An expectation value from energy bounds for a particle on the 3-sphere

(a) A particle on the unit 3-sphere has H = −∇² + V with V = cos θ + 10 cos²θ (ħ²/2m = 1), where θ is the angle from a pole. E₀ is its lowest energy. Enclose ⟨cos²θ⟩₀, the average in the eigenstate of energy E₀.
(b) As in (a), with V = 2 cos θ + 10 cos²θ.
(c) As in (a), with V = 4 cos θ + 10 cos²θ.

Bounds are rounded outwards (lower ones down, upper ones up). Gaps and percentages come from the rounded numbers as printed.

(a) The ground state has no node, so work among functions of θ alone. Here ∇²ψ = ψ″ + 2ψ′ cot θ, with weight sin²θ. With c = cos θ ∈ [−1, 1], V = 10c² + c.

If H + λO ≥ e, then E₀ + λ⟨O⟩₀ ≥ e. With an upper bound on E₀, each sign of λ bounds ⟨O⟩₀ from one side. Here O = c². Take ψ = 1 − c/12 − 2c²/3, so that ψ′ = (4c/3 + 1/12) sin θ. Averaging over the normalized measure, ⟨cⁿ⁺²⟩/⟨cⁿ⟩ = (n + 1)/(n + 4) and odd moments vanish, so ⟨c²⟩ = 1/4, ⟨c⁴⟩ = 1/8 and ⟨c⁶⟩ = 5/64. Then
  norm = ⟨4c⁴/9 + c³/9 − 191c²/144 − c/6 + 1⟩ = 1/18 − 191/576 + 1 = 139/192
  kinetic = ⟨−16c⁴/9 − 2c³/9 + 85c²/48 + 2c/9 + 1/144⟩ = −2/9 + 85/192 + 1/144 = 131/576
  potential = ⟨40c⁶/9 + 14c⁵/9 − 947c⁴/72 − 431c³/144 + 59c²/6 + c⟩ = 25/72 − 947/576 + 59/24 = 223/192
and E₀ ≤ (131/576 + 223/192)/(139/192) = 800/417 < 1.919.

For real W(θ), integrating ‖ψ′ + Wψ‖² by parts gives H = A†A + U, with A = d/dθ + W and U = V + div W − W², where div W = W′ + 2W cot θ. As A†A ≥ 0, H ≥ inf U, and a number lies under U if the difference can be written with no negative term.

With λ = 9, V becomes 19c² + c. For W = (−3c − 1/8) sin θ,
  div W = −12c² − 3c/8 + 3 and W² = −9c⁴ − 3c³/4 + 575c²/64 + 3c/4 + 1/64
  U = 9c⁴ + 3c³/4 − 127c²/64 − c/8 + 191/64
  U − 17/6 = 9c⁴ + 3c³/4 − 127c²/64 − c/8 + 29/192 = 9(c² + c/24 − 1/8)² + (1/4)(c − 1/16)² + 29/3072 ≥ 0
so H + 9O ≥ 17/6 > 2.833. Hence ⟨O⟩₀ ≥ (17/6 − 800/417)/9 = 763/7506 > 0.101.

With λ = −4, V becomes 6c² + c. For W = (−37c/30 − 1/5) sin θ,
  div W = −74c²/15 − 3c/5 + 37/30 and W² = −1369c⁴/900 − 37c³/75 + 1333c²/900 + 37c/75 + 1/25
  U = 1369c⁴/900 + 37c³/75 − 373c²/900 − 7c/75 + 179/150
  U − 23/20 = (1369/900)(c² + 6c/37 − 1/6)² + (1/35)(c − 7/36)² + 227c²/9450 ≥ 0
so H − 4O ≥ 23/20 = 1.15. Hence ⟨O⟩₀ ≤ (23/20 − 800/417)/(−4) = 6409/33360 < 0.193.

So 0.101 ≤ ⟨cos²θ⟩₀ ≤ 0.193, a gap of 50% of the observable's standard deviation (0.184). Numerically (uncertified) ⟨cos²θ⟩₀ ≈ 0.1532. On the same scale the lower bound misses it by 28%, and the upper by 22%.

(b) With c = cos θ ∈ [−1, 1], V = 10c² + 2c.

Take ψ = 1 − c/6 − 2c²/3, so that ψ′ = (4c/3 + 1/6) sin θ. Averaging over the normalized measure, ⟨cⁿ⁺²⟩/⟨cⁿ⟩ = (n + 1)/(n + 4) and odd moments vanish, so ⟨c²⟩ = 1/4, ⟨c⁴⟩ = 1/8 and ⟨c⁶⟩ = 5/64. Then
  norm = ⟨4c⁴/9 + 2c³/9 − 47c²/36 − c/3 + 1⟩ = 1/18 − 47/144 + 1 = 35/48
  kinetic = ⟨−16c⁴/9 − 4c³/9 + 7c²/4 + 4c/9 + 1/36⟩ = −2/9 + 7/16 + 1/36 = 35/144
  potential = ⟨40c⁶/9 + 28c⁵/9 − 227c⁴/18 − 107c³/18 + 28c²/3 + 2c⟩ = 25/72 − 227/144 + 7/3 = 53/48
and E₀ ≤ (35/144 + 53/48)/(35/48) = 194/105 < 1.848.

With λ = 8, V becomes 18c² + 2c. For W = (−3c − 1/4) sin θ,
  div W = −12c² − 3c/4 + 3 and W² = −9c⁴ − 3c³/2 + 143c²/16 + 3c/2 + 1/16
  U = 9c⁴ + 3c³/2 − 47c²/16 − c/4 + 47/16
  U − 43/16 = 9c⁴ + 3c³/2 − 47c²/16 − c/4 + 1/4 = 9(c² + c/12 − 1/6)² ≥ 0
so H + 8O ≥ 43/16 > 2.687. Hence ⟨O⟩₀ ≥ (43/16 − 194/105)/8 = 1411/13440 > 0.104.

With λ = −4, V becomes 6c² + 2c. For W = (−5c/4 − 2/5) sin θ,
  div W = −5c² − 6c/5 + 5/4 and W² = −25c⁴/16 − c³ + 561c²/400 + c + 4/25
  U = 25c⁴/16 + c³ − 161c²/400 − c/5 + 109/100
  U − 41/40 = 25c⁴/16 + c³ − 161c²/400 − c/5 + 13/200 = (25/16)(c² + 8c/25 − 1/5)² + c²/16 + 1/400 ≥ 0
so H − 4O ≥ 41/40 = 1.025. Hence ⟨O⟩₀ ≤ (41/40 − 194/105)/(−4) = 691/3360 < 0.206.

So 0.104 ≤ ⟨cos²θ⟩₀ ≤ 0.206, a gap of 54% of the observable's standard deviation (0.190). Numerically (uncertified) ⟨cos²θ⟩₀ ≈ 0.1599. On the same scale the lower bound misses it by 29%, and the upper by 24%.

(c) With c = cos θ ∈ [−1, 1], V = 10c² + 4c.

Take ψ = 1 − c/2 − c²/2, so that ψ′ = (c + 1/2) sin θ. Averaging over the normalized measure, ⟨cⁿ⁺²⟩/⟨cⁿ⟩ = (n + 1)/(n + 4) and odd moments vanish, so ⟨c²⟩ = 1/4, ⟨c⁴⟩ = 1/8 and ⟨c⁶⟩ = 5/64. Then
  norm = ⟨c⁴/4 + c³/2 − 3c²/4 − c + 1⟩ = 1/32 − 3/16 + 1 = 27/32
  kinetic = ⟨−c⁴ − c³ + 3c²/4 + c + 1/4⟩ = −1/8 + 3/16 + 1/4 = 5/16
  potential = ⟨5c⁶/2 + 6c⁵ − 11c⁴/2 − 13c³ + 6c² + 4c⟩ = 25/128 − 11/16 + 3/2 = 129/128
and E₀ ≤ (5/16 + 129/128)/(27/32) = 169/108 < 1.565.

With λ = 7, V becomes 17c² + 4c. For W = (−11c/4 − 1/2) sin θ,
  div W = −11c² − 3c/2 + 11/4 and W² = −121c⁴/16 − 11c³/4 + 117c²/16 + 11c/4 + 1/4
  U = 121c⁴/16 + 11c³/4 − 21c²/16 − c/4 + 5/2
  U − 19/8 = 121c⁴/16 + 11c³/4 − 21c²/16 − c/4 + 1/8 = (121/16)(c² + 2c/11 − 1/8)² + (21/64)(c + 1/7)² + 1/7168 ≥ 0
so H + 7O ≥ 19/8 = 2.375. Hence ⟨O⟩₀ ≥ (19/8 − 169/108)/7 = 25/216 > 0.115.

With λ = −7, V becomes 3c² + 4c. For W = (−3c/5 − 13/15) sin θ,
  div W = −12c²/5 − 13c/5 + 3/5 and W² = −9c⁴/25 − 26c³/25 − 88c²/225 + 26c/25 + 169/225
  U = 9c⁴/25 + 26c³/25 + 223c²/225 + 9c/25 − 34/225
  U + 1/5 = (c + 1)[(c + 1/3)²(9c/25 + 127/300) + (1/60)(c − 1/3)²] ≥ 0
so H − 7O ≥ −1/5 = −0.2. Hence ⟨O⟩₀ ≤ (−1/5 − 169/108)/(−7) = 953/3780 < 0.253.

So 0.115 ≤ ⟨cos²θ⟩₀ ≤ 0.253, a gap of 66% of the observable's standard deviation (0.209). Numerically (uncertified) ⟨cos²θ⟩₀ ≈ 0.1849. On the same scale the lower bound misses it by 33%, and the upper by 33%.